Barta's bound for the XY model on an 8-site fragment of the face-centred cubic lattice

For 8 spins 1/2, H = Σ (−SᵢˣSⱼˣ − SᵢʸSⱼʸ) over 9 bonds: 1–2, 1–3, 2–3, 3–4, 3–6, 5–6, 6–7, 6–8, 7–8. Bound the lowest energy E with total Sᶻ = 0, and the step from E to the lowest energy with Sᶻ = 1.

Bounds are rounded outwards (lower ones down, upper ones up) unless marked “about”, and the stars' minima are rounded down. Errors and the step's range come from the printed bounds.

Every exchange element is −1/2, though the graph has odd loops, so E ≥ min Hψ/ψ for any ψ > 0 on the 70 configurations with 4 spins down. If a counts antiparallel bonds, ψ = 1 has Hψ/ψ = −0.5a. As a is at most 7 and averages 9×2×4×4/(8×7) = 36/7, −3.5 ≤ E ≤ −2.571.

Take ψ = tᵃ with t = 1.11. Exchanging an antiparallel bond's spins adds −½t^(the change in a) to the diagonal energy. The worst configuration at each a:
a | configurations | down spins of the worst | Hψ/ψ
7 | 10 | {1,3,5,7} | −½(2 + 2t⁻¹ + 3t⁻²) ≥ −3.119
6 | 16 | {1,4,5,7} | −½(2t + 4) ≥ −3.110
5 | 26 | {1,3,5,6} | −½(2t² + t + 2) ≥ −2.788
4 | 14 | {3,4,5,6} | −½(4t²) ≥ −2.465
3 | 2 | {1,2,3,5} | −½(t² + 2t) ≥ −1.727
1 | 2 | {1,2,3,4} | −½(t⁶) ≥ −0.936
So E ≥ −3.119. Raising t worsens the row a = 6, and lowering it a = 7. Numerically, those values of a hold 41% and 30% of the true state's weight.

For comparison, a star of d bonds with Sᶻ = m has its lowest level at −Δ/4 − ½√((d+1)²/4 + (Δ² − 1)m²) if |m| ≤ (d − 1)/2, where Δ = 0 is the zz coupling. Its polarized states, at Δd/4, lie higher. H is half the sum of the stars of 1, 2 and 4 bonds around every site, with the minima −2/4, −½√(1.5² − 1×0.5²) and −½√(2.5² − 1×0.5²), so E ≥ ½(−2×0.5 − 4×0.708 − 2×1.225) = −3.141.

The eigenvector certifies −2.83552 ≤ E ≤ −2.83551. Barta's and Rayleigh's bounds, each optimized, with parameters counted after symmetry and errors relative to that upper end:
  tᵃ (1 parameter): −3.113 (9.8%) and −2.738 (3.4%)
  a factor per bond (4 parameters): −2.913 (2.7%) and −2.794 (1.5%)
  + pairs at distance 2 (6 parameters): −2.874 (1.4%) and −2.83470 (0.029%)
  + all pairs (7 parameters): −2.873 (1.3%) and −2.83473 (0.028%)
Rayleigh's best t is about 1.256, and at its unrounded value Barta's bound is about −3.3.

With 3 spins down, such functions give [−2.666, −2.65263]. So by them alone the step lies between −2.666 + 2.83473 = 0.16873 and −2.65263 + 2.873 = 0.22037. That sector's eigenvector certifies [−2.65362, −2.65361], and the two eigenvectors narrow the difference to [0.18189, 0.18191].